Bounds from concavity in the t–J model on a chain with 8-rings and four sites per cell at n = 5/8

Spin-½ electrons move on an infinite one-dimensional lattice with sites A, B, C and D in each cell, and the operators c are projected so that no site is doubly occupied. Each cell's bonds, with the far end's cell offset in brackets, are of three types:
  α: A–D, B–C
  β: B–D
  γ: A–A(1), C–C(1)
Coordination numbers are 3 for A and C, and 2 for B and D.

  H = Σ_bonds [−t T_ij + J(S_i·S_j − (1/4) n_i n_j)],

with T_ij = Σ_σ (c†_iσ c_jσ + h.c.), n_i = n_i↑ + n_i↓ and S_i the spin at i. Here t = 1 and J = 1. There are n = 5/8 electrons per site, or 5/2 per cell, and e is the ground-state energy per site. What do energy bounds at other values of J prove about w = ⟨∂H/∂J⟩ per site, in any ground state at J = 1?

Bounds on e and w are rounded outwards (lower ones down, upper ones up), and a tiny safety margin can shift even round values. Gaps come from the printed numbers.

Here w = 0.5⟨S_i·S_j on α bonds⟩ − 0.125⟨n_i n_j on α bonds⟩ + 0.25⟨S_i·S_j on β bonds⟩ − 0.0625⟨n_i n_j on β bonds⟩ + 0.5⟨S_i·S_j on γ bonds⟩ − 0.125⟨n_i n_j on γ bonds⟩, averaged over equivalent terms. The ground state at J = 1 is a trial state at any other J, so e(J) ≤ e(1) + (J − 1)w. A lower bound at a larger J therefore limits w from below, and one at a smaller J from above.

Lower bounds come from Anderson's argument. In a symmetry-averaged state equivalent terms have equal means, so one cell of H − μ Σ n_i has the same mean as any cluster operator h with the same total coefficient for each type of term. That mean is at least the lowest level of h over all particle numbers. The equivalent sites are A ~ C and B ~ D. The coefficients are optimized on the sites A0 A1 B1 D1 A2, and then on A0 B0 C0 D0 A1 B1 C1 D1 A2 C2, there with T_ij and S_i·S_j allowed on further pairs, in 6 s a point. Sites are named by position, so B1 is site B of cell 1. Upper bounds are from matrix-product states of bond dimension up to 56. The gap between the two is given relative to the energy that the upper bound gains over uncorrelated sites, filled at random.

At J = 1, with sites numbered from 1 as listed, the coefficients on five sites, at μ = −0.01, round to
  h = −2 T_24 − T_34 − 2(T_12 + T_25)/2 + 2 S_2·S_4 + S_3·S_4 + 2(S_1·S_2 + S_2·S_5)/2 − 0.5 n_2 n_4 − 0.25 n_3 n_4 − 0.5(n_1 n_2 + n_2 n_5)/2 − 0.34(n_1 + n_5)/2 + 0.36 n_2 + 0.08 n_3 − 0.06 n_4.
With 0, 1, 2, … electrons the lowest levels are about 0.00, −2.48, −3.78, −4.041, −4.040, −3.41. The proved minimum gives e ≥ [−4.0409 − 0.01 × 2.5]/4 ≥ −1.017.

At J = 2, the coefficients on five sites, at μ = −1.24, round to
  h = −2 T_24 − T_34 − 2(T_12 + T_25)/2 + 4 S_2·S_4 + 2 S_3·S_4 + 4(S_1·S_2 + S_2·S_5)/2 − n_2 n_4 − 0.5 n_3 n_4 − (n_1 n_2 + n_2 n_5)/2 + 0.36(n_1 + n_5)/2 + 2.12 n_2 + 0.6 n_3 + 1.88 n_4.
The levels are about 0.00, −1.10, −2.166, −2.168, −2.168, −1.94. The proved minimum gives e ≥ [−2.1679 − 1.24 × 2.5]/4 ≥ −1.317.

The table's other lower bounds, including all those on 10 sites, come from separate certificates that are not shown. Unless stated otherwise, what follows uses the better lower bound in each row.
J | lower bound, 5 sites | lower bound, 10 sites | upper bound | uncorrelated sites | gap
0 | −0.755 | −0.710 | – | – | –
0.25 | −0.815 | −0.769 | – | – | –
0.5 | −0.880 | −0.833 | −0.770 | −0.061 | 8.9%
0.75 | −0.947 | −0.900 | – | – | –
1 | −1.017 | −0.969 | −0.900 | −0.122 | 8.9%
1.5 | −1.162 | −1.116 | – | – | –
2 | −1.317 | −1.271 | −1.186 | −0.244 | 9.0%
3 | −1.701 | −1.637 | – | – | –
4 | −2.156 | −2.065 | – | – | –

The chords from J = 1 are:
  to 0: w ≤ (−0.900 + 0.710) ≤ −0.190
  to 0.25: w ≤ (−0.900 + 0.769)/0.75 ≤ −0.174
  to 0.5: w ≤ (−0.900 + 0.833)/0.5 ≤ −0.134
  to 0.75: w ≤ (−0.900 + 0.900)/0.25 ≤ 0.000
  to 1.5: w ≥ (−1.116 + 0.900)/0.5 ≥ −0.432
  to 2: w ≥ (−1.271 + 0.900) ≥ −0.371
  to 3: w ≥ (−1.637 + 0.900)/2 ≥ −0.369
  to 4: w ≥ (−2.065 + 0.900)/3 ≥ −0.389
So −0.369 ≤ w ≤ −0.190, from J = 3 and 0. The trial state has −0.269 (uncertified). With five sites the range is −0.401 to −0.145. The short chord to 1.5 is not the best, and over so small a step the gap 0.069 amounts to 0.14 in w.

At J = 0.5 the best chords go to 2 and 0: w ≥ (−1.271 + 0.770)/1.5 ≥ −0.334 and w ≤ (−0.770 + 0.710)/0.5 ≤ −0.120, against −0.250 in the trial state.
At J = 2 the best chords go to 4 and 0.25: w ≥ (−2.065 + 1.186)/2 ≥ −0.440 and w ≤ (−1.186 + 0.769)/1.75 ≤ −0.238, against −0.308 in the trial state.
These two ranges overlap, so they do not prove that w changes at all. Concavity also fills in the table: e(1.25) is at least the average of −0.969 and −1.116, so at least −1.043, and at most −0.900 + 0.25 × (−0.190) ≤ −0.947.